The spinless Salpeter equation for a particle of mass 1 in the Deutsch potential

In the continuum in three dimensions (ħ = c = 1), H = √(p² + 1) + V(r), with V = −1.5(1 − e^(−r))/r. Bound the lowest level E for ℓ = 0, 1 and 2. Gaps are relative to the binding energy below 1.

Bounds are rounded outwards (lower ones down, upper ones up). Gaps and other percentages come from the printed numbers.

Two local substitutes for the root give lower bounds. One is Herbst's inequality, which in the sector ℓ is |p| ≥ C/r with C = 2Γ(ℓ/2 + 1)²/Γ(ℓ/2 + ½)². It's applied after √(p² + 1) ≥ s|p| + √(1 − s²) for any s in [0, 1]. The other uses that the square root is operator monotone: for any φ(r), 1 + p² ≥ M = 1 + φ′ + (2ℓ + 2)φ/r − φ², so H ≥ V + √M if M ≥ 0. From above, the root lies below each tangent (1 + p² + μ²)/(2μ), which gives a Schrödinger operator, and Ritz's method can take it exactly in momentum space. All bounds are proved in interval arithmetic. Brackets show the gap to the best bound on the other side.

For ℓ = 0, where the binding energy is about 0.502 (uncertified):
- With C = 2/π and s = 0.57, V + 0.57C/r ≥ −0.5864, with its minimum at r ≈ 0.94, and the mass adds about 0.8216, so E ≥ 0.235 (52%).
- φ = 0.88r/(0.5 + r) gives M = 1 + 2.64/(0.5 + r) − 0.88r/(0.5 + r)² − 0.7744r²/(0.5 + r)² and E ≥ 0.468 (5.9%), tightest at r ≈ 1.3.
- φ = 0.7r/(0.5 + r) + 0.123r e^(−0.2r) gives M = 1 + 0.369e^(−0.2r) − 0.0246r e^(−0.2r) + 2.1/(0.5 + r) − 0.015129r²e^(−0.4r) − 0.1722r²e^(−0.2r)/(0.5 + r) − 0.7r/(0.5 + r)² − 0.49r²/(0.5 + r)² and E ≥ 0.482 (3.1%), tightest at r ≈ 1.1 and 5.8.
- The best φ solves a Klein–Gordon problem: a validated node count shows 1 + p² ≥ max(0.4944 − V, 0)², so E ≥ 0.4944 (0.64%).
- The nonrelativistic tangent μ = 1 adds 1 to the level of p²/2 + V, at most −0.46493, so E ≤ 0.5351 (8.1%).
- The tangent μ = 1.23 adds about 1.02150 to the level of p²/2.46 + V, at most −0.50693, so E ≤ 0.5146 (4.0%).
- The radial function e^(−0.77r) has ⟨V⟩ = −11781/16129 ≈ −0.73042 and ⟨p²⟩ = 0.5929, so Jensen's inequality would put its kinetic term below 1.26211. Its momentum density, ∝ p²/(p² + 0.5929)⁴, gives about 1.23188, so E ≤ 0.5015 (1.4%).
- Polynomials of 4, 6 and 8 terms times e^(−1.2r) give E ≤ 0.497596, 0.497593 and 0.497593 (1.6 s).
So 0.4944 ≤ E ≤ 0.497593, a gap of 0.64%. The last Ritz step gained under 0.1% of that.

For ℓ = 1, where the binding energy is about 0.258 (uncertified):
- With C = π/2 and s = 0.6, V + 0.6C/r ≥ −0.1781, with its minimum at r ≈ 2.1, and the mass adds about 0.8000, so E ≥ 0.621 (47%).
- φ = 0.68r/√(0.25 + r²) gives M = 1 + 3.4/√(0.25 + r²) − 0.4624r²/(0.25 + r²) − 0.68r²/(0.25 + r²)^(3/2) and E ≥ 0.726 (6.2%), tightest at r ≈ 2.5.
- φ = 0.5r/√(0.25 + r²) + 1.99r/(25 + r²) gives M = 1 + 2.5/√(0.25 + r²) − 0.25r²/(0.25 + r²) + 9.95/(25 + r²) − 0.5r²/(0.25 + r²)^(3/2) − 1.99r²/((25 + r²)√(0.25 + r²)) − 7.9401r²/(25 + r²)² and E ≥ 0.7376 (1.7%), tightest at r ≈ 2.0 and 5.3.
- The best φ gives E ≥ 0.7410 (0.41%).
- The nonrelativistic tangent μ = 1 adds 1 to the level of p²/2 + V, at most −0.23274, so E ≤ 0.7673 (10%).
- The tangent μ = 1.2 adds about 1.01667 to the level of p²/2.4 + V, at most −0.26450, so E ≤ 0.7522 (4.3%).
- The radial function r e^(−0.7r) has ⟨V⟩ = −25669/55296 ≈ −0.46421 and ⟨p²⟩ = 0.49, so Jensen's inequality would put its kinetic term below 1.22066. Its momentum density, ∝ p⁴/(p² + 0.49)⁶, gives about 1.20664, so E ≤ 0.7425 (0.58%).
- Polynomials of 4, 6 and 8 terms times r e^(−r) give E ≤ 0.742056, 0.742046 and 0.742046 (1.3 s).
So 0.7410 ≤ E ≤ 0.742046, a gap of 0.41%. The last Ritz step gained under 0.1% of that.

For ℓ = 2, where the binding energy is about 0.133 (uncertified):
- With C = 8/π and s = 0.54, V + 0.54C/r ≥ −0.0245, with its minimum at r ≈ 4.1, and the mass adds about 0.8417, so E ≥ 0.817 (38%).
- φ = 14/(20 + r) gives M = 1 + 84/(r(20 + r)) − 210/(20 + r)² and E ≥ 0.8578 (6.9%), tightest at r ≈ 5.2.
- φ = 5.8/(20 + r) + 0.337r/√(4 + r²) gives M = 1 + 2.359/√(4 + r²) + 34.8/(r(20 + r)) − 0.113569r²/(4 + r²) − 3.9092r/((20 + r)√(4 + r²)) − 0.337r²/(4 + r²)^(3/2) − 39.44/(20 + r)² and E ≥ 0.86620 (0.61%), tightest at r ≈ 2.9 and 7.2.
- The best φ gives E ≥ 0.86676 (0.19%).
- The nonrelativistic tangent μ = 1 adds 1 to the level of p²/2 + V, at most −0.121671, so E ≤ 0.87833 (8.7%).
- The tangent μ = 1.13 adds about 1.007478 to the level of p²/2.26 + V, at most −0.136050, so E ≤ 0.87143 (3.5%).
- The radial function r² e^(−0.56r) has ⟨V⟩ ≈ −0.273912 and ⟨p²⟩ = 0.3136, so Jensen's inequality would put its kinetic term below 1.146124. Its momentum density, ∝ p⁶/(p² + 0.3136)⁸, gives about 1.140987, so E ≤ 0.86708 (0.24%).
- Polynomials of 4, 6 and 8 terms times r² e^(−0.8r) give E ≤ 0.8670686, 0.8670077 and 0.8670072 (1.8 s).
So 0.86676 ≤ E ≤ 0.8670072, a gap of 0.19%. The last Ritz step gained 0.20% of that.

The step from ℓ = 0 to ℓ = 1 is therefore between 0.2434 and 0.2477.